Grand potential of free fermions on the edge-decorated cubic lattice with two types of bond at T = 1

The infinite edge-decorated cubic lattice has sites A, B, C and D in each cell (r₁,r₂,r₃). With a bare letter meaning cell 0, the bonds of type 1 are the translates of A–C, A–C(0,0,−1), B–C and B–C(−1,0,0); those of type 2 are the translates of C–D and C–D(0,−1,0). Spinless fermions hop with the one-particle matrix h, whose elements are −3 on type 1 and −1 on type 2, with site energies −1 on A, B, D and 1 on C measured from the chemical potential. With Boltzmann's constant 1, bound W = −1/4 − T ln 2 − Ω, where Ω is the grand potential per site.

Bounds are rounded outwards (lower ones down, upper ones up), and the gaps between them come from the printed numbers.

Over h's eigenvalues ε, Ω = ⟨ε⟩/2 − T⟨ln 2cosh(ε/2T)⟩. So W is the mean of g(x) = ln cosh((1/2)√x) over the spectrum of x = h². As a sum of T ln(1 + x/ν²) over Matsubara frequencies ν, g has derivatives of alternating sign. The absolute entries of h map the site weights (2, 2, 3, 1) to (20, 20, 29, 7), at most 10 times as much, so x ≤ 100. The site energies anticommute with the hopping, so x ≥ 1.

Summing the squares in a row of hᵏ gives the diagonal of h²ᵏ.
At A and B, h²: 2×3² + 1² = 19; h⁴: 19² + 6×9² + 4×3² = 883; h⁶: 2×144² + 6×27² + 19² + 6×9² + 8×3² = 46765; h⁸: 883² + 6×522² + 2×162² + 4×150² + 14×81² + 12×27² + 2×18² + 12×9² + 4×3² = 2659339.
At C, h²: 4×3² + 3×1² = 39; h⁴: 39² + 4×9² + 2×1² = 1847; h⁶: 4×144² + 2×40² + 39² + 12×27² + 12×9² + 8×3² + 4×1² = 97461; h⁸: 1847² + 4×702² + 4×162² + 4×81² + 2×78² + 8×18² + 2×1² = 5528607.
At D, h²: 3×1² = 3; h⁴: 9×3² + 2×1² = 83; h⁶: 2×40² + 8×9² + 9×3² + 4×1² = 3933; h⁸: 8×150² + 83² + 2×42² + 24×27² + 4×18² + 8×9² + 8×3² + 2×1² = 209931.

For k = 0, 1, …, the moments mₖ = ⟨xᵏ⟩ begin 1, 20, 924, 48731, 2764304, 165210845, 10264407531, 656674048232. The means of (100 − x)xᵏ begin 80, 1076, 43669, 2108796, 111219555, 6256676969. Those of (x − 1)xᵏ begin 19, 904, 47807, 2715573, 162446541, 10099196686, and with both factors 996, 42593, 2065127, 109110759.

A Gauss, Radau or Lobatto rule replaces the spectrum by a few weighted nodes with the same moments up to order K, fixing none, one or both ends of x's range as nodes. The others are the roots of a polynomial that is orthogonal under the weight which vanishes at those ends. The rule integrates a Hermite interpolant of g, whose remainder has one sign, so rules with a node at 1 give lower bounds and the others upper bounds.
K = 1: Lobatto gives (80/99) g(1) + (19/99) g(100) ≈ 0.0971 + 0.8266, so W ≥ 0.923.
   Gauss gives g(20), so W ≤ 1.555.
K = 2: Radau gives (524/885) g(1) + (361/885) g(904/19) ≈ 0.071 + 1.124, so W ≥ 1.195.
   Radau gives 0.9243 g(269/20) + (131/1731) g(100) ≈ 1.078 + 0.326, so W ≤ 1.404.
K = 3: Lobatto gives 0.5672 g(1) + 0.4167 g(42.76) + 0.01614 g(100) ≈ 0.0681 + 1.0742 + 0.0695, so W ≥ 1.211.
   Gauss, from the roots of 524x² − 30251x + 120844, gives 0.6806 g(4.318) + 0.3194 g(53.41) ≈ 0.316 + 0.946, so W ≤ 1.262.
K = 4: Radau, from the roots of 91117x² − 8378359x + 169368743, gives 0.5339 g(1) + 0.2946 g(30.01) + 0.1715 g(61.94) ≈ 0.064 + 0.604 + 0.556, so W ≥ 1.224.
   Radau, from the roots of x² − 52.11x + 155.0, gives 0.6406 g(3.167) + 0.3520 g(48.94) + 0.007447 g(100) ≈ 0.226 + 0.988 + 0.032, so W ≤ 1.246.

Gaps are relative to the last row's midpoint, W ≈ 1.23, and some odd K are skipped.
K | W ≥ | W ≤ | gap/W
5 | 1.2256 | 1.2311 | 0.45%
6 | 1.2271 | 1.2297 | 0.21%
7 | 1.22735 | 1.22810 | 0.061%
8 | 1.22755 | 1.22791 | 0.029%
10 | 1.227616 | 1.227670 | 0.0044%
12 | 1.2276259 | 1.2276350 | 0.00074%
14 | 1.2276277 | 1.2276293 | 0.00013%
These rules and 14 exact moments took 0.5 s. The high-temperature series begins 5/2 − 77/16 + 48731/2880 − 2937073/40320 ≈ −58.24, with growing terms. At K = 8, knowing only x ≤ 200 gives W ≤ 1.22800, and having no ceiling W ≤ 1.22810, which multiply the gap by 1.3 and 1.5. A floor of 0 in place of 1 gives W ≥ 1.22712, which multiplies it by 2.2.

The derivatives of ½√x tanh(√x/2T) and of √x alternate too. At K = 14, the first gives the energy −1.858755 ≤ ⟨H − μN⟩ ≤ −1.858740 per site, hence for the entropy s = (⟨H − μN⟩ − Ω)/T, 0.312019 ≤ s ≤ 0.312037. The second gives −2.00941 ≤ Ω ≤ −2.00904 at T = 0.